The saturation field of the Kondo lattice model on the stub chain

Spin-½ electrons move on an infinite one-dimensional lattice with sites A, B and C in each cell. Each site i also has a localized spin ½, labelled i′. Each cell's bonds, with the far end's cell offset in brackets, are of two types:
  α (backbone): A–B, B–A(1)
  β (stubs): A–C
Coordination numbers are 3 for A, 2 for B, and 1 for C.

  H = −Σ_bonds t T_ij + Σ_sites J_K S_i·S_i′,

with T_ij = Σ_σ (c†_iσ c_jσ + h.c.), n_i = n_i↑ + n_i↓ and S_i the spin at i. Here t = 1 and J_K = 3. There is n = 1 electron per site. A field adds −ω times the total Sᶻ. What is the least ω = ω_c at which the state with all spins up is a ground state?

Bounds are rounded outwards (lower ones down, upper ones up), and Lanczos's values of Δ up. Percentages come from the printed bounds.

A lower bound on ω_c. The polarized state cannot hop, and is an eigenstate of H with energy 0.75 per site. If one flipped spin changes H by Δ, a dilute gas of them wins for ω < −Δ. Apply 4 S⁻_A − S⁻_A′ − 3 S⁻_B + S⁻_B′ − S⁻_C, summed over the cells R with phase exp(ikR) at k = 0. Lanczos's recursion from this state has the diagonal elements −2.25, −1245/1564, ≈−2.1217, ≈−0.96797, ≈−1.9426 and squared couplings 1173/112, ≈5.3422, ≈4.2325, ≈6.3206. Numbers marked ≈ are rounded from exact fractions, which the later steps use. Two vectors give Δ ≤ −4.8399, and further ones −5.5409, −5.7447 and −5.8663.
A larger basis has every configuration, up to translation, that H reaches in a few steps from a flip within one site. With 110 of them, the lowest Δ is about −5.991 at k = 0, −5.961 at π/6, −5.873 at π/3, −5.729 at π/2, −5.535 at 2π/3, −5.300 at 5π/6 and −5.084 at π. At k = 0 the proved bounds are:
steps | configurations | ω_c is at least
1 | 12 | 4.9225
2 | 20 | 5.5612
3 | 28 | 5.7711
4 | 38 | 5.8765
6 | 56 | 5.9490
9 | 82 | 5.9804
12 | 110 | 5.9905
The flip can also fall apart. A hole at k = 0 changes H by at most −2.9860, and a distant down electron at k = 0 by at most −2.9860, so ω_c ≥ 5.972, which is no better.

An upper bound. Spread the terms of one cell of H − ωSᶻ over equivalent places in a cluster operator h, or in several (I, II, …). The whole is then a positive sum of symmetric copies of these, so if all spins up is lowest in each, it is an exact ground state. The table has the least ω for which this was proved, with each type of term's total shared equally and with the shares optimized. In equal sharing, each of several clusters counts once for every symmetric copy that it has per cell. Sites are named by position, so B1 is site B of cell 1.
row | sites | bonds | equal weights | optimized | excess over 5.9905 | seconds
(a) | A0 C0; A0 B0 | 1β; 1α | 6.624 | 6.205 | 3.6% | 0.1
(b) | A0 B0 C0 | 1α 1β | 6.183 | 6.183 | 3.2% | <0.1
(c) | B0 A1 B1 C1 | 2α 1β | 6.128 | 6.128 | 2.3% | 0.2

Row (a), with sites numbered from 1 as listed, has bonds β 12 in I and α 12 in II. At ω = 6.21, take
  h on I = −T_12 + 3 S_2·S_2′ − 0.867 Sᶻ_1 − 0.002 Sᶻ_1′ − 6.21 Sᶻ_2 − 6.21 Sᶻ_2′.
  h on II = −2 T_12 + 3 S_1·S_1′ + 3 S_2·S_2′ − 5.343 Sᶻ_1 − 6.208 Sᶻ_1′ − 6.21 Sᶻ_2 − 6.21 Sᶻ_2′.
All spins up has −5.8945 and −10.4855. With Sᶻ lower by ½, 1, 3/2, … the lowest levels exceed that by about 0.008, 0.002, 0.01, 0.004, 2.60, 3.86, 9.16, 13.29 on I; 0.13, 0.004, 3.51, 4.89, 9.83, 12.37, 18.32, 23.97 on II. So ω_c ≤ 6.21. The table's 6.205 has a separate certificate, not shown, with less rounded coefficients.

Row (c) has bonds α 12 23, β 24. At ω = 6.13, take
  h = −2(T_12 + T_23)/2 − T_24 + 3 S_2·S_2′ + 3(S_1·S_1′ + S_3·S_3′)/2 + 3 S_4·S_4′ − 6.13 Sᶻ_2 − 6.13 Sᶻ_2′ − 6.13(Sᶻ_1 + Sᶻ_3)/2 − 6.13(Sᶻ_1′ + Sᶻ_3′)/2 − 6.13 Sᶻ_4 − 6.13 Sᶻ_4′.
All spins up has −16.14. The levels exceed that by about 0.06, 0.002, 1.04, 1.69, 3.32, 4.38, 6.59, 8.03, 10.46, 12.46, 15.57, 17.61, 22.39, 26.10, 31.61, 36.78. So ω_c ≤ 6.13. The table's 6.128 has a separate certificate.

Result: 5.9905 ≤ ω_c ≤ 6.128. So no larger complex can lie more than 0.1375 per flip below the best of the trial states. The upper bound comes from the separate certificate for row (c).